A one-dimensional cluster ABCD with contact forces

The real line holds one particle A of mass 4, one particle B of mass 1, one particle C of mass 2 and a fixed centre D. H = Σpᵢ²/2mᵢ + Σgᵢⱼδ(xᵢ − xⱼ) over six pairs (ħ = 1), where g(AB) = 1, g(AC) = −4, g(AD) = −1, g(BC) = −1, g(BD) = −2 and g(CD) = −3. Is ABCD stable, and where is the bottom E of its spectrum?

Decimal bounds, including those on the margin of stability, are rounded outwards (lower ones down, upper ones up). Percentages come from the printed bounds.

A pair of reduced mass μ has the cusp exp(−κ|x|), with κ = −μg: κ(AB) = −1 × 4/5 = −4/5, κ(AC) = 4 × 4/3 = 16/3, κ(AD) = 1 × 4 = 4, κ(BC) = 1 × 2/3 = 2/3, κ(BD) = 2 × 1 = 2 and κ(CD) = 3 × 2 = 6. So AC is bound at −½ × 16/3 × 4 = −32/3, AD is bound at −½ × 4 × 1 = −2, BC is bound at −½ × 2/3 × 1 = −1/3, BD is bound at −½ × 2 × 2 = −2 and CD is bound at −½ × 6 × 3 = −9.

Share each particle's kinetic energy equally among its attractive pairs (two for A, two for B, three for C), which then have reduced masses μ(AC) = 24/7, μ(AD) = 8, μ(BC) = 3/2, μ(BD) = 2 and μ(CD) = 6. Dropping the AB repulsion leaves E ≥ −Σμg²/2 = −1769/28 ≥ −63.1786.

Barta: E is at least the least Hψ/ψ of any positive ψ. The product ψ of the six cusps cancels every δ, and decays in each gap at the rate a = Σκ of the pairs spanning it. With vᵢ = −∂ᵢ ln ψ/mᵢ, the twelve orderings up to reflection have
ordering | a | v | Hψ/ψ = −Σ½mv² | probability, rounded to sum to 1
ABCD | 128/15, 12, 12 | −32/15, −52/15, 0, 0 | −136/9 | 0.0258
ABDC | 128/15, 12, 12 | −32/15, −52/15, 0, 6 | −460/9 | 0.0258
ACBD | 128/15, 148/15, 12 | −32/15, −2/3, −32/15, 0 | −532/45 | 0.0314
ACDB | 128/15, 148/15, 28/15 | −32/15, −2/3, 0, 28/15 | −508/45 | 0.2016
ADBC | 128/15, 188/15, 12 | −32/15, 0, 8/15, 6 | −2036/45 | 0.0247
ADCB | 128/15, 188/15, 28/15 | −32/15, 0, 16/3, 28/15 | −1768/45 | 0.1587
BACD | 28/15, 12, 12 | −28/15, −38/15, 0, 0 | −656/45 | 0.1179
BADC | 28/15, 12, 12 | −28/15, −38/15, 0, 6 | −2276/45 | 0.1179
BCAD | 28/15, 188/15, 12 | −28/15, −16/3, 2/15, 0 | −272/9 | 0.1129
BDAC | 28/15, 148/15, 12 | −28/15, 0, −8/15, 6 | −1724/45 | 0.1434
CABD | 12, 148/15, 12 | −6, 8/15, −32/15, 0 | −1748/45 | 0.0223
CBAD | 12, 188/15, 12 | −6, −8/15, 2/15, 0 | −1628/45 | 0.0176
The least value, in ABDC, proves E ≥ −460/9 ≥ −51.1112. The probabilities go as 1/Πa, and averaging with their unrounded values gives E ≤ −29.7986.

The v need not be a gradient. Squaring ∂ᵢ + mᵢvᵢ proves E ≥ −max Σ½mv² whenever the separation speeds of two neighbours, before and after their exchange, add up to at least −2g: −2 for AB, 8 for AC, 2 for AD, 2 for BC, 4 for BD and 6 for CD. The centre D keeps v = 0. The optimum rounds to this, with v reversed and negated in mirror images.
ordering | v | Σ½mv²
ABCD | −3.29, −3.99, −1.63, 0 | 32.26515
ABDC | −1.92, −3.45, 0, 4.37 | 32.42095
ACBD | −3.85, −1.19, −1.55, 0 | 32.26235
ACDB | −3.72, −1.32, 0, 2.45 | 32.42045
ADBC | −1.75, 0, 0.55, 5.11 | 32.38835
ADCB | −2.02, 0, 4.68, 2.12 | 32.3104
BACD | −2.43, −3.73, −1.24, 0 | 32.31585
BADC | −1.59, −2.06, 0, 4.76 | 32.40885
BCAD | −2.11, −5.49, 0.02, 0 | 32.36695
BDAC | −1.82, 0, −0.06, 5.54 | 32.355
CABD | −5.47, −0.13, −2.18, 0 | 32.3309
CBAD | −5.68, −0.3, −0.25, 0 | 32.4324
In ADCB, for instance, AD has 2.02 − 0.02 = 2 with DACB, DC has 4.68 + 1.32 = 6 with ACDB and CB has −2.56 + 4.56 = 2 with ADBC. Hence E ≥ −32.4324.

For an upper bound, let the rate in a gap depend freely on the two groups that it separates: a = 10.3 for A–BCD, 2 for B–ACD, 10.8 for C–ABD, 14.3 for D–ABC, 12.9 for AB–CD, 12.3 for AC–BD and 12.1 for AD–BC.
ordering | probability, rounded to sum to 1 | v | Σ½mv² | contacts Σga
ABCD | 0.0215 | −2.575, −2.6, −0.7, 0 | 17.13 | 10.3 − 12.9 − 42.9 = −45.5
ABDC | 0.0285 | −2.575, −2.6, 0, 5.4 | 45.80 | 10.3 − 25.8 − 32.4 = −47.9
ACBD | 0.0225 | −2.575, −1, −2, 0 | 16.26 | −41.2 − 12.3 − 28.6 = −82.1
ACDB | 0.1611 | −2.575, −1, 0, 2 | 16.26 | −41.2 − 36.9 − 4 = −82.1
ADBC | 0.0303 | −2.575, 0, 1.3, 5.4 | 43.27 | −10.3 − 24.2 − 10.8 = −45.3
ADCB | 0.1638 | −2.575, 0, 5.05, 2 | 40.76 | −10.3 − 36.3 − 2 = −48.6
BACD | 0.1107 | −2, −2.725, −0.7, 0 | 17.34 | 2 − 51.6 − 42.9 = −92.5
BADC | 0.1465 | −2, −2.725, 0, 5.4 | 46.01 | 2 − 12.9 − 32.4 = −43.3
BCAD | 0.1180 | −2, −5.05, −0.55, 0 | 28.11 | −2 − 48.4 − 14.3 = −64.7
BDAC | 0.1537 | −2, 0, 0.375, 5.4 | 31.44 | −4 − 12.3 − 43.2 = −59.5
CABD | 0.0215 | −5.4, −0.375, −2, 0 | 31.44 | −43.2 + 12.3 − 28.6 = −59.5
CBAD | 0.0219 | −5.4, −1.3, −0.55, 0 | 30.61 | −10.8 + 12.1 − 14.3 = −13
The unrounded entries give E ≤ −30.8769, and sums of 3, 8 and 24 such functions give −31.0014, −31.2629 and −31.3950 (0.82 s).

Against E ≤ −31.3950, relative gaps are 101% for shared kinetic energy, 63% for Barta and 3.1% for the unrounded v, whose bound is −32.3644 (20 ms). Dropping the AB repulsion lowers that to −34.151. Uncertified, the optimum's multipliers (and the trial state) give probability 0.185 (0.171) to ADCB, 0.180 (0.161) to BADC and 0.163 (0.153) to BDAC, the trial state's three likeliest orderings, while ⟨δ⟩ is 1.49 (1.56) for AB, 7.08 (6.80) for AC, 7.06 (7.61) for AD, 1.82 (1.76) for BC, 2.01 (2.04) for BD and 8.33 (7.88) for CD.

The same bound on the fragments gives thresholds of at least −30.2543 for B + ACD, at least −12.7881 for A + BCD, −38/3 for AC + BD, at least −10.6796 for D + ABC, −9 for AB + CD, at least −2.9984 for C + ABD and −7/3 for AD + BC. So ABCD is stable, by at least 1.1407, or about 3.6% of |E|.